Where are the electrons of the neptunium atom?

The neptunium atom has 93 electrons and a fixed nucleus, with H = Σᵢ(−½∇ᵢ² − 93/rᵢ) + W (continuum, nonrelativistic, atomic units), where W sums 1/rᵢⱼ over 4278 pairs. Let n count the electrons within R of the nucleus. Bound ⟨n⟩ in an exact ground state, of energy E, for R = 0.022, 0.073, 0.19, 0.54 and 3.9 bohr.

Bounds are rounded outwards (lower ones down, upper ones up). The gap and percentages come from the printed numbers.

The Hartree–Fock determinant [Rn] 5f⁶ 7s ⁸F gives E ≤ −26331. So for any number t, a lower bound L on H + tn gives, in the ground state, t⟨n⟩ ≥ L − E ≥ L + 26331. Smearing the 93 electrons to Gaussians of width s lowers their repulsion, and their difference from a screening charge (charges q shaped like exp(−r²/a²)) has a positive Coulomb energy. Dropping that square gives Onsager's inequality W ≥ Σᵢu(rᵢ) − D, with u(r) = maxₛ[Σq erf(r/√(a² + s²))/r − 1/(√(2π)s)] and D = ΣΣqq′/√(π(a² + a′²)). That leaves independent electrons, whose lowest levels we add up. At t = 0, (q, a) = (3.9, 0.023), (15.9, 0.087), (38.6, 0.27), (32.6, 0.91) gives D ≤ 10229.55 (the unrounded sum of self-energies near 264, 1159, 2202, 466 and cross terms near 778, 627, 158, 2441, 640, 1496). At a few radii, with one term for each Gaussian and the smeared electron's self-energy last, adding the terms as rounded:

r | best s | u(r) | screened charge 93 − ru
0.01 | 0.012 | 162 + 203 + 161 + 40 − 33 = 533 | 87.7
0.03 | 0.017 | 112 + 195 + 160 + 40 − 23 = 484 | 78.5
0.1 | 0.035 | 39.0 + 138.1 + 153.1 + 40.2 − 11.4 = 359.0 | 57.1
0.3 | 0.083 | 13.0 + 53.0 + 111.5 + 38.9 − 4.8 = 211.6 | 29.5
1 | 0.30 | 3.90 + 15.90 + 38.58 + 28.04 − 1.33 = 85.09 | 7.9
3 | 1.2 | 1.30 + 5.30 + 12.86 + 10.81 − 0.33 = 29.94 | 3.2
10 | 4.2 | 0.390 + 1.589 + 3.857 + 3.257 − 0.095 = 8.998 | 3.0

Lower bounds on the filled levels of −½∇² − 93/r + u are 1s² −3806.42, 2s² −666.74, 2p⁶ −647.24, 3s² −170.16, 3p⁶ −160.13, 3d¹⁰ −140.94, 4s² −43.69, 4p⁶ −38.95, 4d¹⁰ −30.00, 4f¹⁴ −17.53, 5s² −9.70, 5p⁶ −7.81, 5d¹⁰ −4.44, 6s² −1.60, 6p⁶ −1.15, 5f⁷ −0.62, so E ≥ −16531.86 − 10229.55 ≥ −26762. That gap, 431 or 1.6% of the upper bound's size, gets divided by t, so t can't be small, while a large t distorts the atom.

The term tn is a barrier of radius R for t > 0, which bounds the count from below, and a well for t < 0, which bounds it from above. The screening is refitted each time. The table has the best t tried from a round series, and, if that gives information, a smaller and a larger one.

R | t | L | count
0.022 | 1000 | −24818 | ≥ 1.5
0.022 | 2000 | −23106 | ≥ 1.6
0.022 | 5000 | −19772 | ≥ 1.3
0.022 | −700 | −28270 | ≤ 2.8
0.022 | −1500 | −30172 | ≤ 2.6
0.022 | −3000 | −34437 | ≤ 2.8
0.073 | 200 | −24864 | ≥ 7.3
0.073 | 500 | −22437 | ≥ 7.7
0.073 | 1000 | −19808 | ≥ 6.5
0.073 | −150 | −28335 | ≤ 13.4
0.073 | −300 | −30059 | ≤ 12.5
0.073 | −700 | −35528 | ≤ 13.2
0.19 | 70 | −24894 | ≥ 20.5
0.19 | 150 | −23014 | ≥ 22.1
0.19 | 300 | −20544 | ≥ 19.2
0.19 | −50 | −28222 | ≤ 37.9
0.19 | −100 | −29821 | ≤ 34.9
0.19 | −200 | −33483 | ≤ 35.8
0.54 | 20 | −25586 | ≥ 37.2
0.54 | 50 | −24056 | ≥ 45.5
0.54 | 100 | −22201 | ≥ 41.3
0.54 | −20 | −28007 | ≤ 83.8
0.54 | −50 | −30105 | ≤ 75.5
0.54 | −100 | −34358 | ≤ 80.3
3.9 | 20 | −25202 | ≥ 56.4
3.9 | 50 | −23338 | ≥ 59.8
3.9 | 100 | −20865 | ≥ 54.6
3.9 | −700 | −91862 | ≤ 93.7 (no information)

For the barrier of height 150 and radius 0.19, (q, a) = (3.1, 0.021), (9.9, 0.07), (41.5, 0.28), (36.7, 0.93) gives D ≤ 8716.95 and, per electron, the lower bounds 1s² −3717.53, 2s² −567.43, 2p⁶ −550.30, 3s² −120.03, 3p⁶ −104.66, 3d¹⁰ −72.85, 4s² −35.14, 4p⁶ −29.95, 4d¹⁰ −20.33, 4f¹⁴ −19.62, 5s² −8.14, 5p⁶ −6.26, 5d¹⁰ −3.12, 6s² −1.32, 5f¹³ −0.94, so H + tn ≥ −14296.10 − 8716.95 ≥ −23014. Hence ⟨n⟩ ≥ (−23014 + 26331)/150 ≥ 22.1. Keeping the screening of t = 0 would give only 20.5.

For the well of depth 100 and radius 0.19, (q, a) = (4.4, 0.025), (20.1, 0.098), (33.8, 0.24), (32.5, 0.84) gives D ≤ 11476.03 and, per electron, the lower bounds 1s² −3869.55, 2s² −731.95, 2p⁶ −711.44, 3s² −219.79, 3p⁶ −213.57, 3d¹⁰ −201.43, 4s² −44.16, 4p⁶ −39.00, 4d¹⁰ −29.89, 4f¹⁴ −28.46, 5s² −9.10, 5p⁶ −7.19, 5d¹⁰ −4.01, 6s² −1.53, 6p⁶ −1.12, 5f⁷ −1.01, so H + tn ≥ −18344.89 − 11476.03 ≥ −29821. Hence ⟨n⟩ ≤ (−29821 + 26331)/(−100) ≤ 34.9. Keeping the screening of t = 0 would give only 36.2.

Taking the best rows, and that the count lies between 0 and 93:

R | subshells with ⟨r⟩ < R | determinant's count | certified count | enclosed charge 93 − ⟨n⟩
0.022 | 1s | 2.1 | 1.6 to 2.6 | 90.4 to 91.4
0.073 | 1s 2s 2p | 9.9 | 7.7 to 12.5 | 80.5 to 85.3
0.19 | 1s 2s 2p 3s 3p 3d | 27.7 | 22.1 to 34.9 | 58.1 to 70.9
0.54 | 1s 2s 2p 3s 3p 3d 4s 4p 4d 4f | 59.9 | 45.5 to 75.5 | 17.5 to 47.5
3.9 | 1s 2s 2p 3s 3p 3d 4s 4p 4d 4f 5s 5p 5d 5f 6s 6p | 92.0 | 59.8 to 93.0 | 0.0 to 33.2

The intervals span 48%, 48%, 46%, 50% and 36% of the determinant's counts. On average at most 33.2 electrons lie beyond 3.9 bohr.